Weighted clusters for the spin-1/2 Heisenberg model in a field on the bilayer kagome lattice, J = (1, 1), h = 1.2

Spins 1/2 sit on the infinite bilayer kagome lattice. Its 2D cell has six sites (A1 to A6), and A2(0,1) is A2 shifted by (0,1) cells. Each cell's 15 bonds form two symmetry classes:
class 1, J₁ = 1: A1–A2, A1–A2(0,1), A1–A3, A1–A3(−1,1), A2–A3, A2–A3(−1,0), A4–A5, A4–A5(−1,1), A4–A6, A4–A6(0,1), A5–A6, A5–A6(1,0) (in a layer, making separate nets)
class 2, J₂ = 1: A1–A4, A2–A6, A3–A5 (rungs, making dimers)
H = Σ J Sᵢ·Sⱼ − h Σ Sᶻᵢ counts each bond once, with h = 1.2 and ħ = 1. Bound the ground-state energy per site, e.

Bounds are rounded outwards (lower ones down, upper ones up), and a tiny safety margin can shift even round values. Unless stated otherwise, gaps and percentages come from the printed numbers.

Let c₁, c₂ be the means of ⟨S·S⟩ over each class and m that of ⟨Sᶻ⟩ over the sites. Then e = 2c₁ + 0.5 c₂ − 1.2 m. Let each bond take the field 0.24 |J| from each end. One bond splits by its total Sᶻ, with levels −0.75, 0.25, 0.01, 0.49. Term by term, e ≥ −(5/2) × 0.75 = −1.8750.

Any state bounds e from above. These repeat a unit along the given cell vectors, perhaps with commuting or disjoint gates on top, so that interval arithmetic can evaluate them on the infinite lattice.
optimized unit | repeated by | e ≤
six unentangled spins | (1,0) (0,1) | −0.465 + 10⁻⁶
six spins with 15 commuting gates exp(−iθSᶻSᶻ), one a bond, in local axes | (1,0) (0,1) | −0.5784
one 14-site and one 10-site cluster | (2,0) (0,2) | −0.5809
two 12-site clusters joined by eight 3-site gates | (2,−2) (1,1) | −0.6131

For Anderson's cluster bound, spread one cell's total couplings, 12 for c₁, 3 for c₂ and −7.2 for m, over the matching terms in a cluster, to make an operator W. Averaged over its symmetry copies, ⟨W⟩ = 6e in the ground state, so e ≥ λ/6 for its lowest eigenvalue λ. The weights can be tuned, and other terms added with weights that cancel over equivalent places, since neither changes that average. These are six of 43 clusters tried with tuned weights, each the best trade-off of bound and simplicity in its size range, except V, picked as a weaker contrast:
I, A1 with four of its five neighbours: A1, A2, A3, A2(0,1), A4
II, A1 with its five neighbours and one further site: A1, A2, A3, A2(0,1), A3(−1,1), A4, A5(−1,1)
III, a class-1 triangle with five of its nine neighbours: A1, A2, A3, A6, A4, A5, A1(0,−1), A3(−1,0)
IV, A1 with its five neighbours and six further sites: A1, A2, A3, A2(0,1), A3(−1,1), A4, A5(−1,1), A6(0,1), A5, A6, A2(−1,1), A1(−1,1)
V, a class-1 hexagon with six of its twelve neighbours: A1, A3, A2(1,0), A1(1,0), A3(0,1), A2(0,1), A4, A5, A4(1,0), A5(0,1), A6(1,0), A6(0,1)
VI, a square with its ten neighbours: A1, A2, A6, A4, A3, A5, A3(−1,0), A5(−1,0), A3(−1,1), A5(−1,1), A1(0,−1), A2(0,1), A4(0,−1), A6(0,1)

The table has certified lower bounds on e, with the number of free weights in brackets. The gap is from a row's best bound to the best trial state's energy, relative to that energy's magnitude, 0.6131.
cluster | sites | bonds by class | equal weights | tuned weights | added pair terms | added three-site terms | gap | seconds
I | 5 | 4+1 | −0.9951 | −0.8000 (7) | −0.7818 (17) | −0.7691 (32) | 25% | 0.2
II | 7 | 7+2 | −0.8742 | −0.7277 (13) | −0.7155 (41) | −0.6925 (128) | 13% | 1
III | 8 | 9+3 | −0.7872 | −0.7106 (10) | −0.7041 (28) | −0.6846 (93) | 12% | 1
IV | 12 | 15+5 | −0.7466 | −0.6853 (29) | −0.6785 (135) | not run | 11% | 10
V | 12 | 12+6 | −1.0115 | none free | none free | none free | 65% | 0.5
VI | 14 | 18+7 | −0.7028 | −0.6766 (10) | −0.6697 (40) | not run | 9.2% | 10
On VI, tuned weights close 29% of the gap from −0.7028 and added pair terms 7.7%. The 8 sites of III beat the 12 of V by 0.3269.

Number the sites of VI from 1 to 14. Each row's terms share its weight evenly.
for | terms | equal weight | mean in a ground state of that W | tuned weight
c₁ | 1–2, 3–4 | 4/3 | −0.101 | 2.34
c₁ | 1–5, 2–5, 3–6, 4–6 | 8/3 | −0.258 | 3.44
c₁ | 1–9, 2–7, 3–8, 4–10 | 8/3 | −0.166 | 2.39
c₁ | 1–12, 2–11, 3–13, 4–14 | 8/3 | −0.166 | 2.38
c₁ | 7–11, 8–13, 9–12, 10–14 | 8/3 | −0.250 | 1.45
c₂ | 1–4, 2–3 | 6/7 | −0.407 | 2.1
c₂ | 5–6 | 3/7 | −0.473 | 0.25
c₂ | 7–8, 9–10 | 6/7 | −0.151 | 0.33
c₂ | 11–13, 12–14 | 6/7 | −0.151 | 0.32
m | 1, 2, 3, 4 | −72/35 | 0.024 | −4.58
m | 5, 6 | −36/35 | 0.053 | −0.82
m | 7, 8, 9, 10 | −72/35 | 0.225 | −0.9
m | 11, 12, 13, 14 | −72/35 | 0.225 | −0.9
Equal weights let c₁ be −0.258 on 1–5 but −0.101 on the equivalent 1–2. Tuning gives these two terms the weights 0.86 and 1.2, and both means become −0.188 in a mixture of the tuned W's lowest states. For total Sᶻ = 0, 1, 2, 3, 4, W's lowest levels are −4.0379, −4.0589, −4.0602, −4.0008, −3.6409, and no other sector goes below the least of them. With these rounded weights, interval Cholesky factorization proves W ≥ −4.0603, so e ≥ −0.6768. The table's −0.6766 comes from a separate certificate, with the weights tuned to seven decimals.

That optimum still tells apart operators that the lattice makes equivalent. Added terms equalize the sets (a), (b) and (c) in turn, each the best of up to four tried, using twelve of the 30 further free weights.
set | added terms | mean just before its turn | weight
(a) | Sᶻ₁Sᶻ₃, Sᶻ₂Sᶻ₄ | 0.056 | 1.07
(a) | Sᶻ₁Sᶻ₆, Sᶻ₂Sᶻ₆, Sᶻ₃Sᶻ₅, Sᶻ₄Sᶻ₅ | 0.032 | 0.24
(a) | Sᶻ₁Sᶻ₁₀, Sᶻ₂Sᶻ₈, Sᶻ₃Sᶻ₇, Sᶻ₄Sᶻ₉ | 0.046 | −0.01
(a) | Sᶻ₁Sᶻ₁₄, Sᶻ₂Sᶻ₁₃, Sᶻ₃Sᶻ₁₁, Sᶻ₄Sᶻ₁₂ | 0.046 | −0.01
(a) | Sᶻ₇Sᶻ₁₃, Sᶻ₉Sᶻ₁₄, Sᶻ₈Sᶻ₁₁, Sᶻ₁₀Sᶻ₁₂ | 0.013 | −1.29
(b) | SˣSˣ + SʸSʸ on 1–2, 3–4 | −0.136 | −1.23
(b) | SˣSˣ + SʸSʸ on 1–5, 2–5, 3–6, 4–6 | −0.129 | −0.66
(b) | SˣSˣ + SʸSʸ on 1–9, 2–7, 3–8, 4–10 | −0.136 | 0.24
(b) | SˣSˣ + SʸSʸ on 1–12, 2–11, 3–13, 4–14 | −0.136 | 0.24
(b) | SˣSˣ + SʸSʸ on 7–11, 8–13, 9–12, 10–14 | −0.112 | 1.41
(c) | SˣSˣ + SʸSʸ on 1–3, 2–4 | 0.082 | 0.02
(c) | SˣSˣ + SʸSʸ on 1–6, 2–6, 3–5, 4–5 | 0.080 | −0.05
(c) | SˣSˣ + SʸSʸ on 1–10, 2–8, 3–7, 4–9 | 0.083 | 0.13
(c) | SˣSˣ + SʸSʸ on 1–14, 2–13, 3–11, 4–12 | 0.083 | 0.13
(c) | SˣSˣ + SʸSʸ on 7–13, 8–11, 9–14, 10–12 | 0.069 | −0.23
The 13 earlier weights are now 3.29, 3.8, 2.34, 2.34, 0.23, 2.28, 0.25, 0.24, 0.23, −4.87, −0.85, −0.74, −0.74. With this rounding, W ≥ −4.0319, so e ≥ −0.6720, a gain of 0.0048. With unrounded weights, the three steps bring 24%, 72% and 4% of the gain. The table's −0.6697 comes from a separate certificate, with all 40 free weights tuned to seven decimals.

The best lower bound is the table's entry for VI with added pair terms, whose certificate isn't printed. So −0.6697 ≤ e ≤ −0.6131, which is 0.1481 to 0.2047 below the unentangled state's −0.465.
uncertified mean | optimum of cluster VI | best trial state | difference × coefficient in e
c₁ | −0.1871 | −0.1505 | 0.0732
c₂ | −0.3718 | −0.3970 | −0.0126
m | 0.0913 | 0.0946 | −0.0040
The last column adds up to 0.0566, which is cluster VI's gap.

Retuning cluster IV, without added terms, at other values of h gives these bounds, beside its uncertified means:
h | e ≥ | c₁ | c₂ | m
0.45 | −0.6443 | −0.19 | −0.49 | 0.02
0.7 | −0.6528 | −0.19 | −0.47 | 0.04
0.95 | −0.6662 | −0.19 | −0.43 | 0.06
1.45 | −0.7167 | −0.18 | −0.29 | 0.14
1.7 | −0.7549 | −0.18 | −0.26 | 0.16
2.2 | −0.8454 | −0.16 | −0.18 | 0.20
Used as a trial state at another h, the original ground state has energy e + (−m)(h − 1.2), which can't be below that row's bound. Since e ≤ −0.6131, h = 2.2 gives m ≤ (−0.8454 + 0.6131)/(−1) ≤ 0.233 and h = 0.45 gives m ≥ (−0.6443 + 0.6131)/0.75 ≥ −0.042.